Two-electron density-matrix bounds for AlF⁻, (7e, 6o)

The bond length is set to 1.74 Å. H is the Coulomb Hamiltonian of 7 electrons in the 6 natural orbitals of a ²B₁ CASSCF/cc-pVTZ solution, with 8 inner orbitals (6 a₁, 1 b₁, 1 b₂) kept full. This finite model is defined by its integrals in double precision, and its lower bounds say nothing about the continuum.

Orbitals (C2v labels; main atomic weights; outer means beyond the valence shells):
1 (b₁): F 2pπ
2 (a₁): σ on F; F 2p 84%, Al 3p 8%
3 (b₂): F 2pπ
4 (b₁): Al 3pπ
5 (b₂): outer F pπ
6 (a₁): partly outer F pσ

The determinant Φ with occupations |222100⟩ and unpaired spins up lies at −341.4341 hartree. E is H's lowest doublet eigenvalue, in millihartree (mEh) from there, and −E will be called the correlation energy. How closely does each positivity condition bound E, and what does it forbid?

Energy bounds are rounded outwards (lower ones down, upper ones up). The gaps and percentages that follow come from the printed numbers, and are rounded down where marked ≥.

⟨H⟩ is linear in the one- and two-electron density matrices (the moments), so its minimum under conditions that every state obeys is a lower bound, here certified in interval arithmetic. The minimizing moments are called the optimum. With annihilators a, occupations n = a†a and their total N, ⟨B†B⟩ ≥ 0 for any linear combination B of monomials aa (D), a†a† (Q) or a†a (G). For aaa (T1) or a†aa (T2), the three-electron terms cancel in ⟨B†B + BB†⟩ ≥ 0. With S_z = S = 1/2, the sum rules are ⟨X(N↑ − 4)⟩ = ⟨X(N↓ − 3)⟩ = ⟨XS₊⟩ = 0 for X = 1 or a†a. They fix 6 ↑↑, 12 ↑↓ and 3 ↓↓ electron pairs, and 1, 6 and 3 hole pairs. The 276 distinct moments fill blocks of these sizes.
operators | A₁ | A₂ | B₁ | B₂
D, Q, ΔS_z = 0 | 12 | 8 | 8 | 8
D, Q, ΔS_z = ±1 | 3 | 4 | 4 | 4
G, ΔS_z = 0 | 24 | 16 | 16 | 16
G, ΔS_z = ±1 | 12 | 8 | 8 | 8
T1, ΔS_z = ±1/2 | 22 | 24 | 22 | 22
T1, ΔS_z = ±3/2 | 4 | 8 | 4 | 4
T2, ΔS_z = ±1/2 | 78 | 72 | 78 | 78
T2, ΔS_z = ±3/2 | 22 | 24 | 22 | 22

H couples Φ by V = 290 mEh to a function with occupations |211111⟩ that lies Δ = 2957 above it, so those two alone reach about Δ/2 − √(V² + Δ²/4) = −28. Full CI (54 ²B₁ functions) gives a state Ψ with the leading weights |222100⟩ 0.9825, |211111⟩ 0.0073, |220120⟩ 0.0045, |202102⟩ 0.0042, |121210⟩ 0.0006, |112201⟩ 0.0005 and occupations 1.999, 1.983, 1.983, 1.001, 0.017, 0.017. Ψ proves E ≤ −54.7424 and is numerically exact, so a lower bound's gap to that is its own slack. Among cheaper upper bounds, CISD (23 functions) gives −53.95, CISDT (44 functions) gives −54.16 and CISDTQ (53 functions) gives −54.7367, with excitations counted by orbital occupations.

In the ladder, Pauli caps each spin orbital at one electron. An eigenvalue is the least value of a condition's mean square over B with coefficients of norm 1, and the last column has those below −10⁻⁵ of the next two conditions, at each optimum.
conditions | E ≥ | gap | gap over −E | seconds | eigenvalues
D | −2386 | 2331.2576 | 4259% | 0.03 | Q −2.5, G −8.9
D+Pauli | −1681 | 1626.2576 | 2971% | 0.03 | Q −1.0, G −3.4
DQ | −246.1 | 191.3576 | 350% | 0.06 | G −0.44, T1 −0.11
DG | −57.13 | 2.3876 | 4.4% | 0.07 | Q −0.0062, T1 −0.0055
DQG | −55.484 | 0.7416 | 1.4% | 0.09 | T1 −0.00026, T2 −0.00037
DQG+T1 | −55.260 | 0.5176 | 0.95% | 0.2 | T2 −0.00018
DQG+T2 | −54.8511 | 0.1087 | 0.20% | 0.7 | –
DQG+T1+T2 | −54.8510 | 0.1086 | 0.20% | 0.9 | –

D alone lets orbital 4 [Al 3pπ] hold 3.28 electrons, and Pauli closes 30% of the D gap.

The D+Pauli optimum violates Q, for example on orbital 4 [Al 3pπ]. For B = a†₄↑a†₄↓, B†B = (1−n₄↑)(1−n₄↓) = 1 − n₄↑ − n₄↓ + n₄↑n₄↓ has the rounded mean 0.000 in Ψ, but −0.910 in that optimum. In all, Q closes 88% of the D+Pauli gap. Imposing this inequality alone gives E ≥ −1355, or 23% of the gain from Q.

The DQ optimum violates G, for example on orbitals 2 [σ on F], 3 [F 2pπ], 5 [outer F pπ] and 6 [partly outer F pσ]. Take B₁ = a†₅↓a₃↓, B₂ = a†₂↓a₆↓ and B₃ = a†₃↑a₅↑.
rounded mean of | Ψ | DQ
B₁†B₁ = n₃↓(1−n₅↓) = n₃↓ − n₃↓n₅↓ | 0.991 | 0.956
B₂†B₂ = (1−n₂↓)n₆↓ = n₆↓ − n₂↓n₆↓ | 0.008 | 0.044
B₃†B₃ = (1−n₃↑)n₅↑ = n₅↑ − n₃↑n₅↑ | 0.008 | 0.044
B₁†B₂ = a†₃↓a₅↓a†₂↓a₆↓ = −a†₂↓a†₃↓a₆↓a₅↓ | −0.036 | −0.205
B₁†B₃ = a†₃↓a₅↓a†₃↑a₅↑ = a†₃↑a†₃↓a₅↓a₅↑ | −0.067 | −0.207
B₂†B₃ = a†₆↓a₂↓a†₃↑a₅↑ = −a†₃↑a†₆↓a₅↑a₂↓ | 0.005 | 0.000
For B = B₁ + 2B₂ + 2B₃, the last column gives ⟨B†B⟩ = 0.956 + 4×0.044 + 4×0.044 − 4×0.205 − 4×0.207 + 8×0.000 = −0.340, against 0.683 in Ψ. In all, G closes 99.6% of the DQ gap. Imposing this 3×3 block alone gives E ≥ −226.5, or 10% of the gain from G. All of G on these 4 orbitals gives E ≥ −95.7, or 79% of that gain.

The DG optimum violates Q, for example on orbitals 2 [σ on F] and 6 [partly outer F pσ]. Take B₁ = a†₆↑a†₆↓ and B₂ = a†₂↑a†₂↓.
rounded mean of | Ψ | DG
B₁†B₁ = (1−n₆↑)(1−n₆↓) = 1 − n₆↑ − n₆↓ + n₆↑n₆↓ | 0.9877 | 0.9882
B₂†B₂ = (1−n₂↑)(1−n₂↓) = 1 − n₂↑ − n₂↓ + n₂↑n₂↓ | 0.0044 | 0.0039
B₁†B₂ = a₆↓a₆↑a†₂↑a†₂↓ = a†₂↑a†₂↓a₆↓a₆↑ | −0.0651 | −0.0705
In the last column the cross term's size exceeds the Cauchy–Schwarz limit √(0.9882×0.0039) = 0.0621. For B = B₁ + 11B₂, ⟨B†B⟩ = 0.9882 + 121×0.0039 − 22×0.0705 = −0.0909, against 0.0879 in Ψ. In all, Q closes 69% of the DG gap. Imposing this 2×2 block alone gives E ≥ −56.95, or 11% of the gain from Q. All of Q on these 2 orbitals gives E ≥ −56.95, or 11% of that gain.

The DQG optimum violates T1, for example on orbitals 2 [σ on F] and 6 [partly outer F pσ]. For B = a₆↓a₂↓a₂↑ (braces are anticommutators), {B†, B} = n₂↑n₂↓n₆↓ + (1−n₂↑)(1−n₂↓)(1−n₆↓) = 1 − n₂↑ − n₂↓ − n₆↓ + n₂↑n₂↓ + n₂↑n₆↓ + n₂↓n₆↓ has the mean 0.00021 in Ψ, but −0.00009 in that optimum. In all, T1 closes 30% of the DQG gap. Imposing this inequality alone gains next to nothing. All of T1 on these 2 orbitals gains next to nothing.

The DQG optimum violates T2, for example on orbitals 2 [σ on F], 3 [F 2pπ], 5 [outer F pπ] and 6 [partly outer F pσ]. Take B₁ = a†₃↓a₂↓a₂↑ and B₂ = a†₅↓a₆↓a₂↑.
rounded mean of | Ψ | DQG
{B₁†, B₁} = n₂↑n₂↓(1−n₃↓) + (1−n₂↑)(1−n₂↓)n₃↓ = n₃↓ + n₂↑n₂↓ − n₂↑n₃↓ − n₂↓n₃↓ | 0.00914 | 0.00920
{B₂†, B₂} = n₂↑(1−n₅↓)n₆↓ + (1−n₂↑)n₅↓(1−n₆↓) | 0.00489 | 0.00487
{B₁†, B₂} = [n₂↑ + (1−n₂↑)]a†₂↓a†₅↓a₆↓a₃↓ = a†₂↓a†₅↓a₆↓a₃↓ | −0.00647 | −0.00685
In the last column the cross term's size exceeds the Cauchy–Schwarz limit √(0.00920×0.00487) = 0.00669. For B = 2B₁ + 3B₂, ⟨B†B + BB†⟩ = 4×0.00920 + 9×0.00487 − 12×0.00685 = −0.00157, against 0.00293 in Ψ. In all, T2 closes 85% of the DQG gap. Imposing this 2×2 block alone gains next to nothing. All of T2 on these 4 orbitals gives E ≥ −55.336, or 23% of the gain from T2.

The DQG+T1 optimum violates T2, for example on orbitals 1 [F 2pπ] and 4 [Al 3pπ]. For B = a†₁↑a₄↓a₁↓, {B†, B} = (1−n₁↑)n₁↓n₄↓ + n₁↑(1−n₁↓)(1−n₄↓) = n₁↑ − n₁↑n₁↓ − n₁↑n₄↓ + n₁↓n₄↓ has the mean 0.00002 in Ψ, but −0.00003 in that optimum. In all, T2 closes 79% of the DQG+T1 gap. Imposing this inequality alone gives E ≥ −55.257, or 0.7% of the gain from T2. All of T2 on these 2 orbitals gives E ≥ −55.257, or 0.7% of that gain.

The optima's moments, here and above, are uncertified. In this selection, n with no arrow counts both spins, and S is an orbital's spin.
rounded mean of | Ψ | DQG+T1+T2 | DQG+T1 | DQG | DQ
n₁ | 1.999 | 1.999 | 1.999 | 1.999 | 1.886
n₂ | 1.983 | 1.983 | 1.983 | 1.983 | 1.912
n₃ | 1.983 | 1.983 | 1.982 | 1.982 | 1.912
n₄ | 1.001 | 1.001 | 1.001 | 1.001 | 1.114
n₅ | 0.017 | 0.017 | 0.018 | 0.018 | 0.088
n₆ | 0.017 | 0.017 | 0.017 | 0.017 | 0.088
a†₅↑a†₅↓a₃↓a₃↑ | −0.067 | −0.067 | −0.068 | −0.068 | −0.207
a†₆↑a†₆↓a₂↓a₂↑ | −0.065 | −0.065 | −0.066 | −0.066 | −0.206
a†₆↑a†₆↓a₃↓a₃↑ | −0.009 | −0.009 | −0.009 | −0.008 | −0.006
S₃·S₅ | −0.006 | −0.005 | −0.006 | −0.006 | 0.000
S₂·S₆ | −0.005 | −0.005 | −0.006 | −0.006 | 0.000

So −54.8510 ≤ E ≤ −54.7424. CISD provably holds at least 53.95/55.484 ≥ 97.2% of the correlation energy by DQG, and 53.95/54.8510 ≥ 98.3% by DQG+T1+T2.